Torsional levels of 2-(oxazol-2-yl)pyridine

Let φ be the O–C–C–N dihedral angle of 2-(oxazol-2-yl)pyridine (SMILES c1ccc(-c2ncco2)nc1). In cm⁻¹, on 2π-periodic functions,

H = −F d²/dφ² + V, F = 0.517, V = 1213 − 420 cos φ − 855 cos 2φ − 9 cos 3φ + 77 cos 4φ − 6 cos 5φ.

V was fitted to MP2/def2-TZVP energies along a relaxed scan (rms error 10 cm⁻¹), and F to the inverse reduced moment of inertia; the rounded numbers define H. Let E₀ < E₁ < … be the levels whose states are even in φ. Bound the ground level E₀ and the spacings above it, and find what they prove about the shape of 2-(oxazol-2-yl)pyridine. All claims are about this model, not about experiment.

Bounds, including derived ones, the tabulated min U and any figure marked "at least" or "at most", are rounded outwards (lower ones down, upper ones up). Percentages come from the printed numbers.

Between 0° and 180°, V peaks at 95° (2164.2). The well at 0° has V = 0.0000 and V″ = 2839.000, so its harmonic quantum is √(2·0.517·2839.000) = 54.1805 and its harmonic ground level 27.0903. The well at 180° has V = 870.0000 and V″ = 1537.000, so its harmonic quantum is √(2·0.517·1537.000) = 39.8655 and its harmonic ground level 889.9328.

For any S(φ), Barta's inequality with exp S gives E₀ ≥ min U, where U = V − 0.517(S″ + S′²). A cosine series S makes U a polynomial in cos φ, whose minimum is checked by Sturm's theorem.

S = 52.3 cos φ gives U ≈ 505.9275 − 392.9609 cos φ − 147.9275 cos 2φ − 9.0000 cos 3φ + 77.0000 cos 4φ − 6.0000 cos 5φ, with the minima 27.0069 at 5° and 696 at 136°.

S = 62.39 cos φ − 2.503 cos 2φ gives a U with the minima 27.0574 at 6° and 27.1785 at 116°.

S = 60.7228121 cos φ − 0.49725425 cos 2φ − 0.70171515 cos 3φ gives a U with the minima 27.100291 at 3° and 27.100291 at 12°.

cosines in S | best min U found | distance to the upper bound 27.100294, relative to the zero-point energy 27.1 | time
1 | 27.006 | 0.35% | 70 ms
2 | 27.057 | 0.16% | 100 ms
3 | 27.100291 | 1.1×10⁻⁵% | 200 ms

Excited levels need another argument. Keep cos mφ for m ≤ M. Within the omitted waves H ≥ 0.517m², and only the first 5 of them couple back, so a finite matrix bounds every level from below. That floor passes E₉ only from m ≈ √(890.1/0.517) = 41.5. The upper ends are Ritz values, and the results after this table use M = 60. Rows that would repeat the one above are left out.

M | E₀ | E₉ | time
20 | [−57, 28] | [376, 1181] | 20 ms
30 | [27.100284, 27.100297] | [633, 973] | 30 ms
40 | [27.100293, 27.100294] | [818, 909] | 40 ms
50 | [27.100293, 27.100294] | [890.142035, 890.142036] | 60 ms

In this table Barta's bound with 3 cosines is passed at M = 40. The lowest harmonic level, 27.0903, is too low by at least 0.0099.

With E₁ in [135.5485, 135.5486], the spacing E₁ − E₀ is 108.44 to 108.45. The same truncation works in the other sector, where the bounds are subtracted before rounding. Among sin mφ, the lowest level is 54.215 to 54.216 above E₀. E₀ is about 2137.1 below the lowest peak, at 95°.

Which levels belong to the well at 180°? A Ritz vector's residual, over the certified distance to the neighbouring levels, bounds the error in any probability (Davis–Kahan), here by 0.0007. The weights from 95° to 180°, with its symmetric images, are:

level | energy | weight
E₀ | [27.100293, 27.100294] | ≤ 0.001
E₁ | [135.5485, 135.5486] | ≤ 0.001
E₂ | [243.9839, 243.9840] | ≤ 0.001
E₆ | [674.4407, 674.4408] | ≤ 0.001
E₇ | [780.4938, 780.4939] | ≤ 0.001
E₈ | [885.6333, 885.6334] | ≤ 0.001
E₉ | [890.142035, 890.142036] | ≥ 0.999

The omitted levels, E₃ to E₅, have weights of at most 0.001. So E₉ is the first of these levels to lie mostly in that range, and it is below the well's rim, 2164.2. That conformer of 2-(oxazol-2-yl)pyridine is 863.04 to 863.05 cm⁻¹ above the ground level. Against the well at 0°, the minima alone would say 870.00, and the harmonic levels 862.84.

Gaps and ratios use the printed bounds unless stated. Intermediate decimals and uncertified values are each rounded from full precision, but the harmonic levels and the differences between wells use the printed ones.